Temple's bound for LiH₅⁷⁺ as a piece of the face-centred cubic lattice

Nuclei 1–6, of charges 1, 3, 1, 1, 1, 1, are fixed at (0,1,1), (1,0,1), (1,1,0), (1,2,1), (2,1,1) and (3,2,1), in units of 1/√2. An electron in ℝ³, at distances r₁, …, r₆ from them, has H = −½Δ − 1/r₁ − 3/r₂ − 1/r₃ − 1/r₄ − 1/r₅ − 1/r₆ in atomic units. We enclose its ground energy E from a trial function's mean ⟨H⟩ and variance σ².

Bounds are rounded outwards (lower ones down, upper ones up), and gaps come from the printed numbers. Each basis's ⟨H⟩ and Eckart's numerator are rounded up, and ρ and Eckart's denominator down.

The point group is C₁, and no two sites are equivalent. The distances, which the sums use unrounded, are
site | to 1 | to 2 | to 3 | to 4 | to 5 | to 6 | others' charge/distance, summed | ⟨H⟩ in its 1s orbital
1 | 0 | 1 | 1 | 1 | 1.41 | 2.24 | 6.15 | −5.18
2 | 1 | 0 | 1 | 1.41 | 1 | 2 | 4.21 | −8.68
3 | 1 | 1 | 0 | 1 | 1 | 1.73 | 6.58 | −5.40
4 | 1 | 1.41 | 1 | 0 | 1 | 1.41 | 5.83 | −5.11
5 | 1.41 | 1 | 1 | 1 | 0 | 1 | 6.71 | −5.48
6 | 2.24 | 2 | 1.73 | 1.41 | 1 | 0 | 4.23 | −4.21

If ρ is at most the next level, then ⟨(H−E)(H−ρ)⟩ ≥ 0, so E ≥ ⟨H⟩ − σ²/(ρ − ⟨H⟩) once ⟨H⟩ < ρ. Birman–Schwinger with N Sturmian shells on each of the 6 sites and a bounded tail certifies these floors under the first three levels:
N | lowest | second | third | time
2 | −11.1 | −7.22 | −6.21 | 60 ms
4 | −9.31 | −6.37 | −5.37 | 0.1 s
6 | −9.04 | −6.22 | −5.31 | 0.7 s
8 | −8.969 | −6.179 | −5.296 | 4.8 s
So take ρ = −6.18.

As a first trial function u, add up
e^(−8r₁²);
3e^(−r₂²) + 10e^(−8r₂²);
e^(−8r₃²);
e^(−r₅²) + e^(−8r₅²).
With T = −½Δ and V = T − H, normalized u has ⟨T⟩ = 3.45, ⟨V⟩ = 11.87, ‖Tu‖² = 45.7, 2⟨Tu,Vu⟩ = 145.6 and ⟨V²⟩ = 194.1. So ⟨H⟩ is in [−8.42, −8.41] and σ² = ‖Hu‖² − ⟨H⟩² ≈ 45.7 − 145.6 + 194.1 − 70.9, from unrounded integrals, is at most 23.5, which gives E ≥ −8.42 − 23.5/2.23 ≥ −19.0.

Now give each site Gaussians with exponents 0.2×2.5ʲ, j = 0–31 for s, 1–10 for p, 1–6 for d and 2–4 for f; the interval integrals take 28 s. Temple uses the Ritz vector, and Lehmann's bound is Temple's maximized over the basis, which grows in j or in angular momentum, whichever gives the smaller σ². The split is the percentage of σ² within 0.04 of a site, from 0.04 to 0.4, and beyond 0.4 (uncertified).
basis | size | ⟨H⟩ | σ² ≤ | split | Temple | Lehmann | its gap/(−E)
s, j≤3 | 24 | −8.457 | 18.7 | 37/53/10 | −16.67 | −11.77 | 37%
s, j≤6 | 42 | −8.821 | 14.6 | 83/14/3 | −14.35 | −10.71 | 21%
s, j≤10 | 66 | −8.834 | 3.50 | 80/7/13 | −10.16 | −9.77 | 11%
s, j≤15 | 96 | −8.834 | 0.980 | 31/24/45 | −9.21 | −9.14 | 3.4%
sp, j≤15 | 276 | −8.9042 | 0.324 | 87/4/9 | −9.024 | −8.996 | 1.0%
sp, j≤20 | 306 | −8.9042 | 0.0739 | 44/16/40 | −8.932 | −8.927 | 0.26%
spd, j≤20 | 486 | −8.9060 | 0.0304 | 96/1/3 | −8.918 | −8.917 | 0.12%
spd, j≤25 | 516 | −8.90608 | 0.00431 | 68/9/23 | −8.9077 | −8.9076 | 0.017%
spd, j≤31 | 552 | −8.906083 | 0.00159 | 14/23/63 | −8.90667 | −8.90658 | 0.0056%
spdf, j≤31 | 678 | −8.906116 | 0.000404 | 49/18/33 | −8.90627 | −8.90626 | 0.0016%
In the last row Temple's bound is 0.000404/2.73 ≈ 0.00015 under ⟨H⟩, and beats the Sturmian floor −8.969.

Raising the top exponent from 1.8×10⁷ to 1.8×10⁹ divides σ² by 7.1 and lifts Temple's bound by 0.010, while the unrounded ⟨H⟩ moves by less than 10⁻⁹. A missing cusp costs variance in proportion to (charge × ψ)² at the site. The best ψ has |ψ| = 0.31 at {1}, |ψ| = 2.7 at {2}, |ψ| = 0.37 at {3}, |ψ| = 0.16 at {4}, |ψ| = 0.35 at {5} and |ψ| = 0.025 at {6}, which, counting every site, predicts shares of <1%, 99%, <1%, <1%, <1% and <1%; within 0.04 of the sites, the row spd, j≤20 has <1%, 99%, <1%, <1%, <1% and <1%. In the row s, j≤6, Lehmann's vector cuts Temple's error, measured from −8.906116, 3.0-fold although only 46% of it is the wanted state; 50% is the last row's second Ritz state, at −6.14.

Leaving out some of the 678 functions moves the two unrounded bounds as follows:
left out | ⟨H⟩ rises by | Lehmann falls by
j>10 | 5.4×10⁻⁵ | 0.20
exponents up to 0.5 | 5.4×10⁻⁵ | 0.00017
p | 0.0026 | 0.019
d | 0.00091 | 0.0055
f | 3.3×10⁻⁵ | 0.00032
those on {1} | 0.0014 | 0.013
those on {2} | 0.45 | 0.30
those on {3} | 0.0019 | 0.0099
those on {4} | 0.00032 | 0.0014
those on {5} | 0.0018 | 0.0085
those on {6} | 1.1×10⁻⁵ | 0.00013

With ρ = −7.22 from N = 2, Temple's last gap would be 0.00024 in place of 0.00015. Lehmann's method with two levels under ρ = −5.3 gives E ≥ −8.90622. Its floor for the second level, with the second Ritz value, puts that level in [−6.14433, −6.14406], which is [2.76178, 2.76216] above E. By Eckart's inequality, at most (⟨H⟩ − E)/(ρ − E) ≤ 0.00011/2.72 ≤ 4.1×10⁻⁵ of the last Ritz vector's squared norm lies outside the true state. Altogether −8.90622 ≤ E ≤ −8.906116.